Keeping one direction of a positive remainder for a cosh-type well on the line

(a) A particle on the line has H = −d²/dx² + V with V = 4 cosh²x + 4 sech⁴x − 4 sech⁶x (ħ²/2m = 1). E₀ is its lowest energy. Compare V with a solvable potential, then improve that bound by the Cauchy–Schwarz inequality.
(b) As in (a), with V = 4 cosh²x + 10 sech⁴x − 4 sech⁶x.

Bounds are rounded outwards (lower ones down, upper ones up). Percentages come from the rounded numbers as printed.

(a) The ground state has no node, so work among even states. Put y = sech²x ∈ (0, 1], so that y′ = −2y tanh x, tanh²x = 1 − y and V = 4/y + 4y² − 4y³.

With the Pöschl–Teller potential V₀ = −63y/4, H₀ has levels eₙ = −(7/2 − 2n)² for n < 7/4, and a continuum from 0. It has φ = (sech x)^(7/2) at energy e₀ = −49/4 and a gap Δ = 10 above it. The remainder P = V − V₀ − 49/3 is nonnegative,
  y(V − V₀ − 49/3) = 4 − 49y/3 + 63y²/4 + 4y³ − 4y⁴ = (y − 1/2)²[(1 − y)(4 + 4y) + 32/3] + (25/12)(y − 2/5)² ≥ 0
and dropping it gives E₀ ≥ −49/4 + 49/3 = 49/12.

Keep instead P ≥ |Pφ⟩⟨Pφ|/⟨P⟩ and H₀ ≥ e₀ + Δ(1 − |φ⟩⟨φ|). Their sum exceeds e₀ by at least the lower eigenvalue δ of a 2 × 2 matrix on the span of φ and Pφ, with trace Δ + ⟨P²⟩/⟨P⟩ and determinant Δ⟨P⟩. Averaging over the normalized φ², ⟨yⁿ⁺¹⟩/⟨yⁿ⟩ = (2n + 7)/(2(n + 4)), so ⟨1/y²⟩ = 8/5, ⟨1/y⟩ = 6/5, ⟨y⟩ = 7/8, ⟨y²⟩ = 63/80, ⟨y³⟩ = 231/320, ⟨y⁴⟩ = 429/640, ⟨y⁵⟩ = 1287/2048 and ⟨y⁶⟩ = 2431/4096. Then
  ⟨P⟩ = ⟨4/y − 49/3 + 63y/4 + 4y² − 4y³⟩ = 24/5 − 49/3 + 441/32 + 63/20 − 231/80 = 241/96
  ⟨P²⟩ = ⟨16/y² − 392/(3y) + 3535/9 − 965y/2 + 4099y²/48 + 770y³/3 − 110y⁴ − 32y⁵ + 16y⁶⟩ = 128/5 − 784/5 + 3535/9 − 6755/16 + 86079/1280 + 5929/32 − 4719/64 − 1287/64 + 2431/256 = 43621/5760
  trace = 10 + (43621/5760)/(241/96) = 781/60 and determinant = 1205/48
so E₀ ≥ 49/12 + δ = 49/12 + 781/120 − √((781/120)² − 1205/48) > 6.437. From above, φ itself gives E₀ ≤ 49/12 + 241/96 = 211/32 < 6.594.

Take ψ = (1 − y/2)φ with φ = sech⁴x, so that ψ′/φ = (3y − 4) tanh x. Averaging over the normalized φ², ⟨yⁿ⁺¹⟩/⟨yⁿ⟩ = 2(n + 4)/(2n + 9), so ⟨1/y⟩ = 7/6, ⟨y⟩ = 8/9, ⟨y²⟩ = 80/99, ⟨y³⟩ = 320/429, ⟨y⁴⟩ = 896/1287 and ⟨y⁵⟩ = 14336/21879. Then
  norm = ⟨1 − y + y²/4⟩ = 1 − 8/9 + 20/99 = 31/99
  kinetic = ⟨16 − 40y + 33y² − 9y³⟩ = 16 − 320/9 + 80/3 − 960/143 = 512/1287
  potential = ⟨4/y − 4 + y + 4y² − 8y³ + 5y⁴ − y⁵⟩ = 14/3 − 4 + 8/9 + 320/99 − 2560/429 + 4480/1287 − 14336/21879 = 4002/2431
and E₀ ≤ (512/1287 + 4002/2431)/(31/99) = 44722/6851 < 6.528.

So 6.437 ≤ E₀ ≤ 6.528, a gap of 3.6% of the zero-point energy (2.52). Numerically (uncertified) E₀ ≈ 6.5176. On the same scale the lower bounds 4.083 and 6.437 miss it by 97% and 3.2%, and the upper bounds 6.594 and 6.528 by 3.0% and 0.41%. The projection recovers 97% of what dropping P lost.

(b) Put y = sech²x ∈ (0, 1], so that y′ = −2y tanh x, tanh²x = 1 − y and V = 4/y + 10y² − 4y³.

With the Pöschl–Teller potential V₀ = −63y/4, H₀ has levels eₙ = −(7/2 − 2n)² for n < 7/4, and a continuum from 0. It has φ = (sech x)^(7/2) at energy e₀ = −49/4 and a gap Δ = 10 above it. The remainder P = V − V₀ − 35/2 is nonnegative,
  y(V − V₀ − 35/2) = 4 − 35y/2 + 63y²/4 + 10y³ − 4y⁴ = (y − 1/2)²[y(6 − 4y) + 4] + (75/4)(y − 2/5)² ≥ 0
and dropping it gives E₀ ≥ −49/4 + 35/2 = 21/4.

Averaging over the normalized φ², ⟨yⁿ⁺¹⟩/⟨yⁿ⟩ = (2n + 7)/(2(n + 4)), so ⟨1/y²⟩ = 8/5, ⟨1/y⟩ = 6/5, ⟨y⟩ = 7/8, ⟨y²⟩ = 63/80, ⟨y³⟩ = 231/320, ⟨y⁴⟩ = 429/640, ⟨y⁵⟩ = 1287/2048 and ⟨y⁶⟩ = 2431/4096. Then
  ⟨P⟩ = ⟨4/y − 35/2 + 63y/4 + 10y² − 4y³⟩ = 24/5 − 35/2 + 441/32 + 63/8 − 231/80 = 971/160
  ⟨P²⟩ = ⟨16/y² − 140/y + 1729/4 − 1885y/4 − 2143y²/16 + 455y³ − 26y⁴ − 80y⁵ + 16y⁶⟩ = 128/5 − 168 + 1729/4 − 13195/32 − 135009/1280 + 21021/64 − 5577/320 − 6435/128 + 2431/256 = 13529/320
  trace = 10 + (13529/320)/(971/160) = 32949/1942 and determinant = 971/16
so E₀ ≥ 21/4 + δ = 21/4 + 32949/3884 − √((32949/3884)² − 971/16) > 10.37. From above, φ itself gives E₀ ≤ 21/4 + 971/160 = 1811/160 < 11.32.

Take ψ = (1 − y/2)φ with φ = sech³x, so that ψ′/φ = (5y/2 − 3) tanh x. Averaging over the normalized φ², ⟨yⁿ⁺¹⟩/⟨yⁿ⟩ = 2(n + 3)/(2n + 7), so ⟨1/y⟩ = 5/4, ⟨y⟩ = 6/7, ⟨y²⟩ = 16/21, ⟨y³⟩ = 160/231, ⟨y⁴⟩ = 640/1001 and ⟨y⁵⟩ = 256/429. Then
  norm = ⟨1 − y + y²/4⟩ = 1 − 6/7 + 4/21 = 1/3
  kinetic = ⟨9 − 24y + 85y²/4 − 25y³/4⟩ = 9 − 144/7 + 340/21 − 1000/231 = 67/231
  potential = ⟨4/y − 4 + y + 10y² − 14y³ + 13y⁴/2 − y⁵⟩ = 5 − 4 + 6/7 + 160/21 − 320/33 + 320/77 − 256/429 = 10025/3003
and E₀ ≤ (67/231 + 10025/3003)/(1/3) = 10896/1001 < 10.89.

So 10.37 ≤ E₀ ≤ 10.89, a gap of 33% of the zero-point energy (1.56). Numerically (uncertified) E₀ ≈ 10.806. On the same scale the lower bounds 5.25 and 10.37 miss it by 356% and 28%, and the upper bounds 11.32 and 10.89 by 33% and 5.4%. The projection recovers 92% of what dropping P lost.